How low can the lattice energy of rigid-ion Rb₂GeF₆ be, over all crystal structures?

Ions are modelled as classical hard spheres with central point charges: Rb⁺ of radius 1.5 Å, Ge⁴⁺ of radius 0.5 Å and F⁻ of radius 1.35 Å. Two ions that don't overlap have the energy Z_i Z_j/r, with r in Å, so the unit is e²/(4πε₀ Å), about 14.4 eV. The radii only define a model, which needn't reproduce a real compound. Bound E₀, the infimum of the Ewald energy per formula unit over all periodic arrangements with the composition Rb₂GeF₆, at any density and with any cell.

Bounds are rounded outwards (lower ones down, upper ones up), and the separate crystals' energies up. Gaps come from the printed bounds, as does the final percentage saved, which is rounded up.

Onsager spreads each charge over its ion's surface. By Newton's theorem no pair energy changes, and the total with the self-energies Z²/(2R) is a nonnegative field energy. So E₀ ≥ −(2/1.5 + 16/0.5 + 6/1.35)/2 ≈ −(1.3333 + 32 + 4.4444)/2 ≥ −18.9. Shells of like sign may overlap, since that only lowers their repulsion. So the cations' shells can grow by δ if the anions' shrink by δ. The best δ solves 2/(1.5 + δ)² + 16/(0.5 + δ)² = 6/(1.35 − δ)², and δ = 0.66 gives E₀ ≥ −(2/2.16 + 16/1.16 + 6/0.69)/2 ≈ −(0.9259 + 13.7931 + 8.6957)/2 ≥ −11.71.

The contact distances are Rb–Rb 3, Rb–Ge 2, Rb–F 2.85, Ge–Ge 1, Ge–F 1.85, F–F 2.7, and the radius ratios are 1.11 and 0.37. Each structure type (or its antitype) below has its free parameters tuned within a range and is shrunk until ions touch. Only the nearest shells are listed.
type | F around Rb | F around Ge | touching, to 0.5% | volume (Å³) | E, at most
K₂PtCl₆ | 12 at 3.14, 12 at 5.17 | 6 at 1.91, 24 at 5.08 | F–F | 173 | −8.400
The first is Fm-3m with a = 8.839, Rb at (1/4, 1/4, 1/4), Ge at (0, 0, 0), F at (0.216, 0, 0). Separate crystals, 2 RbF (CsCl type, −0.61848 each) + GeF₄ (SnF₄ type, −7.26704), give −8.504, which is lower.
The K₂PtCl₆ type lies 3.31 above the better smearing bound. No shells overlap in it, so all of that is field energy.

More generally, replace each pair energy by a smooth h_ij(r) that is no larger beyond contact. If the matrix of Fourier transforms ĥ_ij(k) is positive semidefinite, the sum of h over all pairs and self-pairs is a sum of squares over k, so E₀ ≥ −[2h_RbRb(0) + h_GeGe(0) + 6h_FF(0)]/2. A semidefinite program takes h_ij as a Gaussian-smoothed pair energy plus a polynomial in r² times a Gaussian, and interval arithmetic verifies it. Its dual is the relaxed optimum, a set of neighbour shells (uncertified, and counted only above 0.02 neighbours) that no crystal need have. Gaps are relative to the best lattice energy found.
method | F touching Rb | F touching Ge | h_RbRb(0), h_GeGe(0), h_FF(0) | lower bound | gap | seconds (per Gaussian width)
ionic radii | – | – | 0.667, 32.000, 0.741 | −18.9 | 122% | –
shifted radii | – | – | 0.463, 13.793, 1.449 | −11.71 | 38% | –
degree 3 | 0 | 9.69 | 0.477, 9.806, 1.469 | −9.79 | 15% | 1.3
degree 7 | 1.79 | 8.79 | 0.389, 9.947, 1.382 | −9.51 | 12% | 2.0
degree 15 | 2.05 | 8.67 | 0.3828, 9.9240, 1.3805 | −9.487 | 12% | 4.4
degree 23 | 2.05 | 8.67 | 0.383, 9.925, 1.380 | −9.486 | 12% | 6.2
So −9.486 ≤ E₀ ≤ −8.504.

nearest shells | relaxed optimum | K₂PtCl₆ type
Rb around Rb | 4.61 at 6.70, 4.24 at 8.34 | 6 at 4.42, 12 at 6.25
Ge around Rb | 1.57 at 4.61, 0.39 at 5.62 | 4 at 3.83, 12 at 7.33
F around Rb | 2.05 at 2.85, 5.92 at 4.83 | 12 at 3.14, 12 at 5.17
Ge around Ge | 7.38 at 3.63, 7.72 at 4.53 | 12 at 6.25, 6 at 8.84
F around Ge | 8.67 at 1.85, 35.5 at 3.83 | 6 at 1.91, 24 at 5.08
F around F | 12.1 at 2.70, 13.9 at 4.12 | 4 at 2.70, 4 at 3.55
Without the hard cores between like charges, the bound falls to −10.54, and the optimum has F–F pairs at 1.86.

So forming Rb₂GeF₆ from the separate crystals above can save at most 12% of their lattice energy.